An electron in a layer with an electric field: local-energy bounds

In effective atomic units, H = −½ d²/dz² + z acts in the 1D continuum region 0 < z < 3, with ψ = 0 on both walls. The electric force is 1, towards the left wall. Bound E, the lowest level, from both sides.

Bounds, including intermediate ones, are rounded outwards (lower ones down, upper ones up). Gaps and shortfalls come from the printed numbers.

Since z ≥ 0, and the lowest level without it is at least 0.5483, E ≥ 0.5483.

Put z = 3x and write ψ = f(x). On 0 < x < 1,
  Hf = [−f″ + 54x f]/18.
The boundary conditions are f(0) = 0 and f(1) = 0. If f > 0 inside, E lies between the extremes of the local energy e = Hf/f (Barta). For e to stay finite, f needs f″(0) = 0 and f″(1) = 0.

For f = a₀ + a₁x + a₂x² + a₃x³ + a₄x⁴ that means a₀ = 0, a₂ = 0, a₀ + a₁ + a₂ + a₃ + a₄ = 0 and a₂ + 3a₃ + 6a₄ = 0, so f = x − 2x³ + x⁴ = x(1 − x)(1 + x − x²). Then e = (2 + 9x + 9x² − 9x³)/(3 + 3x − 3x²), which is least at x = 0 and greatest at x = 1, so 2/3 ≤ E ≤ 11/3.

Degree 5 allows:
  f = x(1 − x)(2 + 2x − 6x² + 3x³) = 2x − 8x³ + 9x⁴ − 3x⁵,
  f′ = 2 − 24x² + 36x³ − 15x⁴,
  f″ = −48x + 108x² − 60x³,
  18·Hf = 48x + 60x³ − 432x⁴ + 486x⁵ − 162x⁶,
  e = (8 + 8x + 18x² − 54x³ + 27x⁴)/(6 + 6x − 18x² + 9x³).
Expand both polynomials in x^j(1 − x)^(4 − j):
j | numerator | denominator | ratio
0 | 8 | 6 | 1.33
1 | 40 | 30 | 1.33
2 | 90 | 36 | 2.50
3 | 38 | 15 | 2.53
4 | 7 | 3 | 2.33
The denominators are positive, so f has no other zero and e is a weighted mean of the ratios. Rows 0 and 3, rounded outwards, prove 1.33 ≤ E ≤ 2.54.

Degree 10 does better:
  f = x(1 − x)(11 + 11x − 51x² + 7x³ + 85x⁴ − 83x⁵ + 13x⁶ + 16x⁷ − 6x⁸) = 11x − 62x³ + 58x⁴ + 78x⁵ − 168x⁶ + 96x⁷ + 3x⁸ − 22x⁹ + 6x¹⁰,
  f′ = 11 − 186x² + 232x³ + 390x⁴ − 1008x⁵ + 672x⁶ + 24x⁷ − 198x⁸ + 60x⁹,
  f″ = −372x + 696x² + 1560x³ − 5040x⁴ + 4032x⁵ + 168x⁶ − 1584x⁷ + 540x⁸,
  18·Hf = 372x − 102x² − 1560x³ + 1692x⁴ − 900x⁵ + 4044x⁶ − 7488x⁷ + 4644x⁸ + 162x⁹ − 1188x¹⁰ + 324x¹¹,
  e = (62 + 45x − 215x² + 67x³ − 83x⁴ + 591x⁵ − 657x⁶ + 117x⁷ + 144x⁸ − 54x⁹)/(33 + 33x − 153x² + 21x³ + 255x⁴ − 249x⁵ + 39x⁶ + 48x⁷ − 18x⁸).
Expand both polynomials in x^j(1 − x)^(9 − j):
j | numerator | denominator | ratio
0 | 62 | 33 | 1.879
1 | 603 | 330 | 1.827
2 | 2377 | 1299 | 1.830
3 | 5030 | 2646 | 1.901
4 | 6136 | 3174 | 1.933
5 | 4618 | 2454 | 1.882
6 | 2420 | 1278 | 1.894
7 | 844 | 435 | 1.940
8 | 171 | 90 | 1.900
9 | 17 | 9 | 1.889
Rows 1 and 7, rounded outwards, prove 1.827 ≤ E ≤ 1.941. Subdivision sharpens that to 1.848 ≤ E ≤ 1.909, with e least near x = 0.14.

The next level is Δ ≈ 1.86 higher. Polynomials fitted to flatten e about a numerical solution's energy, checked exactly, give:
degree | lower | upper | gap/Δ | seconds
6 | 1.78 | 2.04 | 0.14 | 0.007
8 | 1.858 | 1.898 | 0.022 | 0.01
10 | 1.8780 | 1.8815 | 0.0019 | 0.02
12 | 1.879747 | 1.879800 | 2.8e-5 | 0.02
15 | 1.87977288 | 1.87977321 | 1.8e-7 | 0.02

At E ≈ 1.880 the eigenfunction's series begins x − 5.64x³ + 4.5x⁴ + 9.54x⁵, and f/11 begins x − 5.64x³ + 5.27x⁴ + 7.09x⁵. The printed f of degree 10 has ⟨z⟩ ≈ 1.188, against 1.179 for the eigenfunction (both uncertified). Its bounds are 0.033 Δ apart, while its mean energy is only 9.1e-5 Δ above E (from unrounded values). The comparison bound falls short of the best upper bound by 0.72 Δ (potential's minimum).

The lowest level of H + gz is concave in g, with slope ⟨z⟩. Local-energy bounds put it above 1.891551 at g = 0.01, above 1.867967 at g = −0.01 and below 1.879774 at g = 0. The two chords give 1.1777 ≤ ⟨z⟩ ≤ 1.1807.